Shifting the density of three strictly correlated dipoles on 11 sites of a triangular lattice

A finite lattice model has three dipoles, at most one per site. Along two unit vectors at 60°, the sites are A (3,0), B (5,0), C (1,1), D (2,1), E (3,1), F (4,1), G (5,1), H (1,2), J (2,2), K (0,3), L (1,3):

     A   B
  C D E F G
   H J
  K L

The dipolar pair energy 216/r³ is rounded to w = 216, 42, 27, 12, 8, 5, 5, 3, 3 at squared distances r² = 1, 3, 4, 7, 9, 12, 13, 16, 19. For 0 ≤ x ≤ 0.5 the mean occupations are ρ = A 0.3, B 0.3, C 0.2, D x, E 0.2, F 0.4, G 0.3, H 0.1, J 0.3, K 0.5 − x, L 0.4. A plan is a mixture of configurations (lists of occupied sites) with these means, and V(x) is the least mean repulsion of any plan.

The pair energies are
   B  C   D   E   F   G   H   J   K   L
A 27 42 216 216  42  12  27  42   8  12
B     5  12  42 216 216   5  12   3   5
C       216  27   8   3 216  42  42  27
D           216  27   8 216 216  27  42
E               216  27  42 216  12  27
F                   216  12  42   5  12
G                         5  12   3   5
H                           216 216 216
J                                42 216
K                                   216

Lower bounds. For a potential u on the sites, let c be the least of repulsion minus summed u over the 165 configurations. Averaging over a plan gives V(x) ≥ c + Σ u_i ρ_i(x), a line of slope u_D − u_K. Each u below is optimal at the stated x, and a configuration that attains c is in brackets.
1. At x = 0, u = (21, 21, 2, 31, 51, 46, 9, 32, 54, 0, 17) has c = 81 − 99 = −18 (AFH) and Σuρ = 70.5 + 31x, so V ≥ 52.5 + 31x.
2. At x = 0.5, u = (186, 119, 164, 345, 216, 141, 104, 181, 203, 0, 22) has c = 59 − 486 = −427 (ABH) and Σuρ = 342.9 + 345x, so V ≥ −84.1 + 345x.
3. Lines 1 and 2 cross at x ≈ 0.44, where u = (42, 57, 20, 57, 72, 79, 42, 37, 59, 0, 22) has c = 59 − 136 = −77 (ABH) and Σuρ = 122.5 + 57x, so V ≥ 45.5 + 57x.
4. Lines 1 and 3 cross at x ≈ 0.27, where u = (24, 37, 2, 39, 54, 59, 22, 37, 59, 0, 22) has c = 59 − 98 = −39 (ABH) and Σuρ = 89.9 + 39x, so V ≥ 50.9 + 39x.

Upper bounds. At both ends, and wherever the highest line changes, a plan attains it:
x = 0: 0.3 BJK + 0.2 AFL + 0.2 CFL + 0.2 EGK + 0.1 AGH costs 0.3·57 + 0.2·66 + 0.2·47 + 0.2·42 + 0.1·44 = 52.5.
Lines 1 and 4, x = 1.6/8 = 0.2: 0.2 AFL + 0.2 BCJ + 0.2 DFK + 0.2 EGL + 0.1 AGH + 0.1 BJK costs 0.2·66 + 0.2·59 + 0.2·59 + 0.2·59 + 0.1·44 + 0.1·57 = 58.7.
Lines 4 and 3, x = 5.4/18 = 0.3: 0.2 BCJ + 0.2 DFK + 0.1 AFL + 0.1 AGJ + 0.1 AGL + 0.1 BEH + 0.1 DFL + 0.1 EGL costs 0.2·59 + 0.2·59 + 0.1·66 + 0.1·66 + 0.1·29 + 0.1·89 + 0.1·81 + 0.1·59 = 62.6.
Lines 3 and 2, x = 129.6/288 = 0.45: 0.35 DFL + 0.15 AGJ + 0.15 CEG + 0.1 ABJ + 0.05 ABH + 0.05 BCJ + 0.05 BDL + 0.05 BEH + 0.05 DFK costs 0.35·81 + 0.15·66 + 0.15·57 + 0.1·81 + 0.05·59 + 0.05·59 + 0.05·59 + 0.05·89 + 0.05·59 = 71.15.
x = 0.5: 0.4 DFL + 0.2 CEG + 0.1 ABH + 0.1 ABJ + 0.1 AGJ + 0.1 BDJ costs 0.4·81 + 0.2·57 + 0.1·59 + 0.1·81 + 0.1·66 + 0.1·240 = 88.4.
Mixing neighbouring plans attains it in between, so V is exact throughout. Its greatest sag below its end-to-end chord is 13.66, and relative to that the largest gap was 32% with 2 lines and 4.1% with 3.

At a kink two potentials are optimal, so their difference stops a combination of counts n from fluctuating:
x | slope | in every optimal plan
0.2 | 31 → 39 | 11n(B) + 8n(FG) + 3n(D) − 2n(AE) − 5n(CK) = 6, and also n(ABDE) = 1
0.3 | 39 → 57 | 10n(BFG) + 9n(ACDE) = 19
0.45 | 57 → 345 | 72n(D) − 41n(BFG) − 72n(KL) = −41
For any bias b between 57 and 345, V(x) − bx is least at x = 0.45.